The first gap of a non-separable three-dimensional optical lattice, without searching the zone

An atom in the infinite continuum has H = −(∂x² + 1.5∂y² + 2∂z²) + V, of period 2π in each coordinate, with

V = −2 C₁ − 2.5 C₂ − 1.5 C₃ + 0.8 C₄ + 0.4 C₅ − 0.8 C₆ − 0.8 C₇
C₁ = cos x
C₂ = cos y
C₃ = cos z
C₄ = cos y cos z
C₅ = cos 2x cos z
C₆ = cos x cos y cos z
C₇ = cos 2y cos 2z

All quantities are dimensionless, and Eₙ(k) is the nth Bloch level. Bound Δ = min E₂(k) − max E₁(k).

Bounds are rounded outwards (lower ones down, upper ones up). Percentages and bounds on Δ come from the printed numbers.

First compare with separable potentials. For factors in [−1, 1], a product falls short of 1 by at most the sum of their shortfalls, and is at most the mean of their squares. Both bounds are exact at the origin:

−1 + cos y + cos z ≤ C₄ ≤ 1/2 + (1/4) cos 2y + (1/4) cos 2z
−1 + cos 2x + cos z ≤ C₅ ≤ 1/2 + (1/4) cos 4x + (1/4) cos 2z
−2 + cos x + cos y + cos z ≤ C₆ ≤ 1/2 + (1/6) cos 2x + (1/6) cos 2y + (1/6) cos 2z
−1 + cos 2y + cos 2z ≤ C₇ ≤ 1/2 + (1/4) cos 4y + (1/4) cos 4z
V ≥ V₋ = −2 − 2 cos x + (4/15) cos 2x − 1.7 cos y − (2/15) cos 2y − 0.2 cos 4y − 0.3 cos z − (2/15) cos 2z − 0.2 cos 4z
V ≤ V₊ = 3 − 2.8 cos x + 0.1 cos 4x − 3.3 cos y − 0.6 cos 2y − 2.3 cos z − 0.5 cos 2z

Their bands are sums of one-dimensional bands, whose edges are periodic or antiperiodic levels. Leaving out the constants:

axis | V₋: band 1 starts above | V₋: band 2 starts above | V₊: band 1 ends below
x | −0.992 | 0.476 | −1.679
y | −0.725 | 0.958 | −2.051
z | −0.026 | 0.647 | −1.027

So E₁ ≤ 3 − 1.679 − 2.051 − 1.027 = −1.757 and, exciting along z, E₂ ≥ −2 − 0.992 − 0.725 + 0.647 = −3.07. These bounds overlap, so they don't decide whether there is a gap.

Next put walls at x, y, z = ±π. Every Bloch state is allowed by free (Neumann) walls, and every state within hard (Dirichlet) walls obeys any Bloch condition. So at all k, E₂ is at least the second free level N₂, and E₁ at most the first hard level D₁. The box's states separate by parity. Term by term V ≥ −(2×1 + 2.5×1 + 1.5×1 + 0.8×1 + 0.4×1 + 0.8×1 + 0.8×1) = −8.8, and subdividing the cell proves V ≥ v = −6.41.

The factor cosⁿ(x/2) vanishes on the walls, and has ⟨−∂x²⟩ = n²/(8n − 4) and ⟨cos hx⟩ = n!²/[(n − h)!(n + h)!]. The product with n = 3, 3 and 2 has kinetic energy 9/20 + 27/40 + 2/3, and ⟨C₁⟩ = 3/4, ⟨C₂⟩ = 3/4, ⟨C₃⟩ = 2/3, ⟨C₄⟩ = 1/2, ⟨C₅⟩ = 1/5, ⟨C₆⟩ = 3/8 and ⟨C₇⟩ = 1/20. So D₁ ≤ −2.443.

N₂ is the least of the second all-even free level and the other parities' lowest ones.

In large bases of sines and cosines, Ritz's method and a Schur complement, with V ≥ −6.41 on the omitted functions, give:

walls | first function | its energy | lowest level | second level
free | 1 | 0 | [−2.675, −2.674] | [−0.153, −0.152]
free | sin(z/2) | 1.25 | [−1.28663, −1.28662] | –
free | sin(y/2) | 1.625 | [−0.524, −0.523] | –
free | sin(x/2) | 1.25 | [−1.019, −1.018] | –
free | sin(y/2) sin(z/2) | 3.075 | [0.836, 0.837] | –
free | sin(x/2) sin(z/2) | 2.5 | [0.321, 0.322] | –
free | sin(x/2) sin(y/2) | 2.875 | [0.980, 0.981] | –
free | sin(x/2) sin(y/2) sin(z/2) | 4.425 | [2.532, 2.533] | –
hard | cos(x/2) cos(y/2) cos(z/2) | −1.775 | [−2.52880, −2.52879] | –

So N₂ ≥ −1.28663, from the sin(z/2) level, D₁ ≤ −2.52879, and Δ ≥ 1.24216. Conversely, E₂ ≤ −1.28662 at k = (0, 0, 1/2) and E₁ ≥ −2.52880 at (1/2, 1/2, 1/2), so Δ ≤ 1.24218. Reflected in the walls, a box's states are Bloch states, and here the walls lose nothing within the precision. Smaller bases, with at least one function for each level, fall short of that upper bound on Δ as follows.

kinetic energy up to | free functions | N₂ ≥ | D₁ ≤ | Δ ≥ | relative shortfall | time
1 | 9 | −5.58 | −1.77 | −3.81 | 407% | 81 ms
2.5 | 21 | −4.49 | −1.77 | −2.72 | 319% | 0.2 s
5 | 48 | −2.05 | −2.34 | 0.29 | 77% | 84 ms
10 | 115 | −1.294 | −2.500 | 1.206 | 2.9% | 80 ms
20 | 287 | −1.2869 | −2.5262 | 1.2393 | 0.23% | 0.3 s
40 | 754 | −1.28663 | −2.52878 | 1.24215 | 0.0024% | 0.4 s

Moving one pair of walls to 0 and 2π gives N₂ ≥ −2.671 and D₁ ≤ −0.865 for x; N₂ ≥ −2.66 and D₁ ≤ −0.39 for y; N₂ ≥ −2.548 and D₁ ≤ −1.265 for z. Each of these fails to separate the bands.